A sum of squares for free fermions on a graph of six sites and eight bonds

The c are fermion operators, and n = c†c. There are N particles. Enclose the lowest eigenvalue E₀ of
  (a) H = −n₁ − n₂ − (c†₁c₂ + c†₂c₃ + c†₂c₄ + c†₃c₄ + c†₃c₅ + c†₃c₆ + c†₄c₅ + c†₄c₆ + h.c.); N = 3
  (b) H = n₂ + n₃ + n₄ − (c†₁c₂ + 3c†₂c₃ + 3c†₂c₄ + c†₃c₄ − 2c†₃c₅ − 2c†₃c₆ − 2c†₄c₅ − 2c†₄c₆ + h.c.); N = 4

Bounds are rounded outwards (lower ones down, upper ones up). Unless stated otherwise, percentages come from the rounded numbers as printed.

(a) The aim is to write the energy as a constant plus squares A†A, whose means cannot be negative. H is unchanged by complex conjugation and the site permutations (3 4) and (5 6). Average the ground state over the group that these generate, and write ≃ between operators that then have equal means. Then H ≃ −n₁ − n₂ − 2c†₁c₂ − 4c†₂c₃ − 2c†₃c₄ − 8c†₃c₅. Take
  A₁ = 2c₂ − 5c₃ + 2c₅ + 2c₆
    A₁†A₁ = 4n₂ + 25n₃ + 4n₅ + 4n₆ − (10c†₂c₃ − 4c†₂c₅ − 4c†₂c₆ + 10c†₃c₅ + 10c†₃c₆ − 4c†₅c₆ + h.c.) ≃ 4n₂ + 25n₃ + 8n₅ − 20c†₂c₃ + 16c†₂c₅ − 40c†₃c₅ + 8c†₅c₆
  A₂ = 2c†₂ + 4c†₃ + 3c†₄ + 2c†₅ + 2c†₆
    A₂†A₂ = 37 − 4n₂ − 16n₃ − 9n₄ − 4n₅ − 4n₆ − (8c†₂c₃ + 6c†₂c₄ + 4c†₂c₅ + 4c†₂c₆ + 12c†₃c₄ + 8c†₃c₅ + 8c†₃c₆ + 6c†₄c₅ + 6c†₄c₆ + 4c†₅c₆ + h.c.) ≃ 37 − 4n₂ − 25n₃ − 8n₅ − 28c†₂c₃ − 16c†₂c₅ − 24c†₃c₄ − 56c†₃c₅ − 8c†₅c₆
  A₃ = c†₁ + c†₂
    A₃†A₃ = 2 − n₁ − n₂ − (c†₁c₂ + h.c.) ≃ 2 − n₁ − n₂ − 2c†₁c₂
Let W = A₁†A₁ + A₂†A₂ + 12A₃†A₃, and compare it with the energy term by term:
operator | coefficient in W | in 12H
c†₁c₂ | 12·(−2) = −24 | −24
c†₂c₃ | −20 − 28 = −48 | −48
c†₃c₄ | −24 | −24
c†₃c₅ | −40 − 56 = −96 | −96
n₁ | 12·(−1) = −12 | −12
n₂ | 4 − 4 + 12·(−1) = −12 | −12
c†₂c₅ | 16 − 16 = 0 | 0
n₃ | 25 − 25 = 0 | 0
n₅ | 8 − 8 = 0 | 0
c†₅c₆ | 8 − 8 = 0 | 0
1 | 37 + 12·2 = 61 | 0
So 12H ≃ W − 61. As ⟨W⟩ ≥ 0, E₀ ≥ −61/12 ≥ −5.0834.

For an upper bound, take the state (unnormalized; a ket lists its sites' occupations, and its own creation operators stand in the order of those sites):
  5|111000⟩ + 5|110100⟩ + 5|110010⟩ + 5|110001⟩ + 2|101010⟩ + 2|101001⟩ + 2|100110⟩ + 2|100101⟩ + |011010⟩ + |011001⟩ + |010110⟩ + |010101⟩ on sites 1, 2, 3, 4, 5 and 6, with ⟨c†₁c₂⟩ = 1/15, ⟨c†₂c₃⟩ = ⟨c†₂c₄⟩ = 1/6, ⟨c†₃c₄⟩ = 7/24, ⟨c†₃c₅⟩ = ⟨c†₃c₆⟩ = ⟨c†₄c₅⟩ = ⟨c†₄c₆⟩ = 5/24, ⟨n₁⟩ = 29/30, ⟨n₂⟩ = 13/15
This gives −2·(1/15) − 4·(1/6) − 2·(7/24) − 8·(5/24) = −61/20 from the hopping and −29/30 − 13/15 = −11/6 from the site terms. So ⟨H⟩ = −293/60 ≤ −4.8833.

Hence −5.0834 ≤ E₀ ≤ −4.8833, a gap of 6.6% of the energy that the trial state gains by hopping (3.05). Numerically (uncertified) E₀ ≈ −4.8951, so the lower bound has 94% of the slack. Of the unrounded lower bound's slack in the ground state, in shares rounded to add up, the squares in turn hold 36%, 35%, 29%.

(b) Average as before. Then H ≃ n₂ + 2n₃ − 2c†₁c₂ − 12c†₂c₃ − 2c†₃c₄ + 16c†₃c₅. Take
  A₁ = c₁ − 6c₂ + 3c₃ + 8c₄ + 4c₅ + 3c₆
    A₁†A₁ = n₁ + 36n₂ + 9n₃ + 64n₄ + 16n₅ + 9n₆ − (6c†₁c₂ − 3c†₁c₃ − 8c†₁c₄ − 4c†₁c₅ − 3c†₁c₆ + 18c†₂c₃ + 48c†₂c₄ + 24c†₂c₅ + 18c†₂c₆ − 24c†₃c₄ − 12c†₃c₅ − 9c†₃c₆ − 32c†₄c₅ − 24c†₄c₆ − 12c†₅c₆ + h.c.) ≃ n₁ + 36n₂ + 73n₃ + 25n₅ − 12c†₁c₂ + 22c†₁c₃ + 14c†₁c₅ − 132c†₂c₃ − 84c†₂c₅ + 48c†₃c₄ + 154c†₃c₅ + 24c†₅c₆
  A₂ = c†₁ + 7c†₂ + 8c†₃ + 8c†₄ − 9c†₅ − 2c†₆
    A₂†A₂ = 263 − n₁ − 49n₂ − 64n₃ − 64n₄ − 81n₅ − 4n₆ − (7c†₁c₂ + 8c†₁c₃ + 8c†₁c₄ − 9c†₁c₅ − 2c†₁c₆ + 56c†₂c₃ + 56c†₂c₄ − 63c†₂c₅ − 14c†₂c₆ + 64c†₃c₄ − 72c†₃c₅ − 16c†₃c₆ − 72c†₄c₅ − 16c†₄c₆ + 18c†₅c₆ + h.c.) ≃ 263 − n₁ − 49n₂ − 128n₃ − 85n₅ − 14c†₁c₂ − 32c†₁c₃ + 22c†₁c₅ − 224c†₂c₃ + 154c†₂c₅ − 128c†₃c₄ + 352c†₃c₅ − 36c†₅c₆
  A₃ = 3c†₁ + 2c†₂ + 2c†₅
    A₃†A₃ = 17 − 9n₁ − 4n₂ − 4n₅ − (6c†₁c₂ + 6c†₁c₅ + 4c†₂c₅ + h.c.) ≃ 17 − 9n₁ − 4n₂ − 4n₅ − 12c†₁c₂ − 12c†₁c₅ − 8c†₂c₅
  (Σn − 4) ≃ −4 + n₁ + n₂ + 2n₃ + 2n₅, whose mean is 0
Let W = 3A₁†A₁ + 2A₂†A₂ + 7A₃†A₃ + 90(Σn − 4):
operator | in W | in 72H
c†₁c₂ | 3·(−12) + 2·(−14) + 7·(−12) = −148 | −144
c†₂c₃ | 3·(−132) + 2·(−224) = −844 | −864
c†₃c₄ | 3·48 + 2·(−128) = −112 | −144
c†₃c₅ | 3·154 + 2·352 = 1166 | 1152
n₂ | 3·36 + 2·(−49) + 7·(−4) + 90 = 72 | 72
n₃ | 3·73 + 2·(−128) + 90·2 = 143 | 144
n₁ | 3 + 2·(−1) + 7·(−9) + 90 = 28 | 0
c†₁c₃ | 3·22 + 2·(−32) = 2 | 0
c†₁c₅ | 3·14 + 2·22 + 7·(−12) = 2 | 0
c†₂c₅ | 3·(−84) + 2·154 + 7·(−8) = 0 | 0
n₅ | 3·25 + 2·(−85) + 7·(−4) + 90·2 = 57 | 0
c†₅c₆ | 3·24 + 2·(−36) = 0 | 0
1 | 2·263 + 7·17 + 90·(−4) = 285 | 0
So 72H ≃ W − 285 − 28n₁ + n₃ − 57n₅ + 4c†₁c₂ − 2c†₁c₃ − 2c†₁c₅ − 20c†₂c₃ − 32c†₃c₄ − 14c†₃c₅. As ⟨W⟩ ≥ 0 and products of n's have means in [0, 1] and the other terms in [−½, ½], E₀ ≥ (−285 − 28 − 57 − 2 − 1 − 1 − 10 − 16 − 7)/72 = −407/72 ≥ −5.6528.

For an upper bound, take the state:
  2|111010⟩ − 2|111001⟩ + 2|110110⟩ − 2|110101⟩ + 6|110011⟩ + 4|101011⟩ + 4|100111⟩ + |011011⟩ + |010111⟩ on sites 1, 2, 3, 4, 5 and 6, with ⟨c†₁c₂⟩ = 4/43, ⟨c†₂c₃⟩ = ⟨c†₂c₄⟩ = 12/43, ⟨c†₃c₄⟩ = ⟨n₃⟩ = ⟨n₄⟩ = 25/86, ⟨c†₃c₅⟩ = ⟨c†₃c₆⟩ = ⟨c†₄c₅⟩ = ⟨c†₄c₆⟩ = −6/43, ⟨n₂⟩ = 27/43
This gives −2·(4/43) − 12·(12/43) − 2·(25/86) + 16·(−6/43) = −273/43 from the hopping and 27/43 + 2·(25/86) = 52/43 from the site terms. So ⟨H⟩ = −221/43 ≤ −5.1395.

Hence −5.6528 ≤ E₀ ≤ −5.1395, a gap of 8.1% of the energy that the trial state gains by hopping (6.349). Numerically E₀ ≈ −5.1781, so the lower bound has 92% of the slack. The squares hold 6%, 1%, 1%, and the leftover terms 92%.